Weighted clusters for the spin-1/2 Heisenberg model on the centred pyrochlore lattice, J = (1, 0.6)

Spins 1/2 sit on the infinite centred pyrochlore lattice (an extra site inside every tetrahedron). Its 3D cell has six sites (A1 to A4, B1, B2), and A2(0,1,0) is A2 shifted by (0,1,0) cells. Each cell's 20 bonds form two symmetry classes:
class 1, J₁ = 1: A1–A2, A1–A2(0,1,0), A1–A3, A1–A3(1,0,0), A1–A4, A1–A4(0,0,−1), A2–A3, A2–A3(1,−1,0), A2–A4, A2–A4(0,−1,−1), A3–A4, A3–A4(−1,0,−1) (making a connected net)
class 2, J₂ = 0.6: A1–B1, A1–B2, A2–B1(0,−1,0), A2–B2, A3–B1(−1,0,0), A3–B2, A4–B1(0,0,1), A4–B2 (spokes, making a connected net)
H = Σ J Sᵢ·Sⱼ counts each bond once, with ħ = 1. Bound the ground-state energy per site, e.

Bounds are rounded outwards (lower ones down, upper ones up), and a tiny safety margin can shift even round values. Unless stated otherwise, gaps and percentages come from the printed numbers.

Let c₁, c₂ be the means of ⟨S·S⟩ over each class. Then e = 2c₁ + 0.8 c₂. Adding angular momenta shows 3c₁ ≥ −3/4 on a triangle (A1, A2, A4) and 6c₁ + 4c₂ ≥ −3/2 on a 5-site simplex (A1, A2, A3, A4, B2). Multiplying by 4/15 and 0.2 and summing gives e ≥ −0.5000.

Any state bounds e from above. These repeat a unit along the given cell vectors, perhaps with commuting or disjoint gates on top, so that interval arithmetic can evaluate them on the infinite lattice.
optimized unit | repeated by | e ≤
six unentangled spins | (1,0,0) (0,1,0) (0,0,1) | −0.1816
six spins with 20 commuting gates exp(−iθSᶻSᶻ), one a bond, in local axes | (1,0,0) (0,1,0) (0,0,1) | −0.3099
one 16-site and one 8-site cluster | (1,0,0) (1,−1,1) (0,2,2) | −0.3076
one 16-site and one 8-site cluster joined by four 4-site gates | (1,0,0) (1,−2,0) (0,1,2) | −0.3353

For Anderson's cluster bound, spread one cell's total couplings, 12 for c₁ and 4.8 for c₂, over the matching terms in a cluster, to make an operator W. Averaged over its symmetry copies, ⟨W⟩ = 6e in the ground state, so e ≥ λ/6 for its lowest eigenvalue λ. The weights can be tuned, and other terms added with weights that cancel over equivalent places, since neither changes that average. These are six of 49 clusters tried with tuned weights, each the best trade-off of bound and simplicity in its size range, except III, picked as a weaker contrast:
I, B1 with its four neighbours: B1, A1, A2(0,1,0), A3(1,0,0), A4(0,0,−1)
II, B1 with its four neighbours and three further sites: B1, A1, A2(0,1,0), A3(1,0,0), A4(0,0,−1), A2, A3, A4
III, a class-1 tetrahedron with four of its 17 neighbours: A1, A2, A3, A4, B1, B1(−1,0,0), B1(0,−1,0), B1(0,0,1)
IV, A1 with its eight neighbours: A1, B1, B2, A2, A3, A4, A2(0,1,0), A3(1,0,0), A4(0,0,−1)
V, a triangle with its ten neighbours: A1, A2, B2, A3, A4, B1, B1(0,−1,0), A1(0,−1,0), A2(0,1,0), A3(1,0,0), A4(0,0,−1), A3(1,−1,0), A4(0,−1,−1)
VI, a triangle with its ten neighbours and two further sites: A1, A2, B2, A3, A4, B1, B1(0,−1,0), A1(0,−1,0), A2(0,1,0), B1(−1,0,0), B1(0,0,1), A3(1,0,0), A4(0,0,−1), A3(1,−1,0), A4(0,−1,−1)

The table has certified lower bounds on e, with the number of free weights in brackets. The gap is from a row's best bound to the best trial state's energy, relative to that energy's magnitude, 0.3353.
cluster | sites | bonds by class | equal weights | tuned weights | added pair terms | added four-site terms | gap | seconds
I | 5 | 6+4 | −0.5001 | none free | none free | none free | 49% | <0.1
II | 8 | 12+4 | −0.5262 | −0.4285 (4) | none free | −0.4255 (14) | 27% | 0.1
III | 8 | 6+4 | −0.7916 | none free | none free | none free | 136% | <0.1
IV | 9 | 12+8 | −0.4623 | −0.4114 (2) | none free | −0.4057 (4) | 21% | 0.1
V | 13 | 18+12 | −0.4492 | −0.4074 (10) | −0.4065 (16) | not run | 21% | 2
VI | 15 | 18+14 | −0.4877 | −0.4074 (11) | −0.4064 (25) | not run | 21% | 28
On IV, tuned weights close 40% of the gap from −0.4623, added pair terms none and added four-site terms 4.5%. The 5 sites of I beat the 8 of III by 0.2915.

Number the sites of V from 1 to 13. Each row's terms share its weight evenly.
for | terms | equal weight | mean in a ground state of that W | tuned weight
c₁ | 1–2 | 2/3 | −0.402 | 1.443
c₁ | 1–4, 1–5, 2–4, 2–5 | 8/3 | 0.000 | 3.9
c₁ | 1–9, 2–8 | 4/3 | −0.078 | 1.381
c₁ | 1–10, 1–11, 2–12, 2–13 | 8/3 | −0.182 | 2.761
c₁ | 4–5 | 2/3 | −0.750 | 0.543
c₁ | 8–12, 8–13, 9–10, 9–11 | 8/3 | −0.309 | 1.315
c₁ | 10–11, 12–13 | 4/3 | −0.133 | 0.657
c₂ | 1–3, 2–3 | 0.8 | −0.124 | 1.442
c₂ | 1–6, 2–7 | 0.8 | 0.136 | 0.981
c₂ | 3–4, 3–5 | 0.8 | 0.000 | 0.86
c₂ | 6–9, 7–8 | 0.8 | −0.076 | 0.506
c₂ | 6–10, 6–11, 7–12, 7–13 | 1.6 | −0.178 | 1.011
Equal weights let c₁ be −0.750 on 4–5 but 0.000 on the equivalent 1–4. Tuning gives these two terms the weights 0.54 and 0.98, and both means become −0.171 in a mixture of the tuned W's lowest states. For total Sᶻ = 1/2, 3/2, 5/2, 7/2, 9/2, W's lowest levels are −2.4442, −2.4441, −2.4415, −2.1652, −1.8844, and no other sector goes below the least of them. With these rounded weights, interval Cholesky factorization proves W ≥ −2.4442, so e ≥ −0.4074.

That optimum still tells apart operators that the lattice makes equivalent. Added terms equalize the sets (a) and (b) in turn, each the best of up to four tried, using five of the six further free weights.
set | added terms | mean just before its turn | weight
(a) | S·S on 1–7, 2–6 | 0.067 | 0.123
(a) | S·S on 3–8, 3–9 | 0.002 | −0.08
(a) | S·S on 3–10, 3–11, 3–12, 3–13 | 0.001 | −0.13
(a) | S·S on 4–6, 4–7, 5–6, 5–7 | −0.025 | 0.087
(b) | S·S on 1–12, 1–13, 2–10, 2–11 | 0.054 | 0.086
(b) | S·S on 4–8, 4–9, 5–8, 5–9 | 0.032 | −0.069
(b) | S·S on 4–11, 4–13, 5–10, 5–12 | 0.033 | −0.017
The twelve earlier weights are now 1.437, 3.938, 1.352, 2.713, 0.583, 1.325, 0.652, 1.371, 1.01, 0.897, 0.511, 1.011. With this rounding, W ≥ −2.4398, so e ≥ −0.4067, a gain of 0.0007. With unrounded weights, the two steps bring 76% and 24% of the gain. The table's −0.4065 comes from a separate certificate, with all 16 free weights tuned to seven decimals.

The best lower bound is the table's entry for IV with added four-site terms, whose certificate isn't printed. So −0.4057 ≤ e ≤ −0.3353, which is 0.1537 to 0.2241 below the unentangled state's −0.1816.
uncertified mean | optimum of cluster IV | best trial state | difference × coefficient in e
c₁ | −0.1694 | −0.1322 | 0.0744
c₂ | −0.0836 | −0.0886 | −0.0040
The last column adds up to 0.0704, which is cluster IV's gap.

Retuning cluster V, without added terms, at other values of J₂ gives these bounds, beside its uncertified means:
J₂ | e ≥ | c₁ | c₂
0.2 | −0.3793 | −0.19 | −0.03
0.4 | −0.3900 | −0.18 | −0.05
0.8 | −0.4350 | −0.15 | −0.12
1 | −0.4784 | −0.11 | −0.19
1.4 | −0.5939 | −0.08 | −0.23
Used as a trial state at another J₂, the original ground state has energy e + ((4/3)c₂)(J₂ − 0.6), which can't be below that row's bound. Since e ≤ −0.3353, J₂ = 1.4 gives c₂ ≥ (−0.5939 + 0.3353)/(16/15) ≥ −0.243 and J₂ = 0.2 gives c₂ ≤ (−0.3793 + 0.3353)/(−8/15) ≤ 0.083.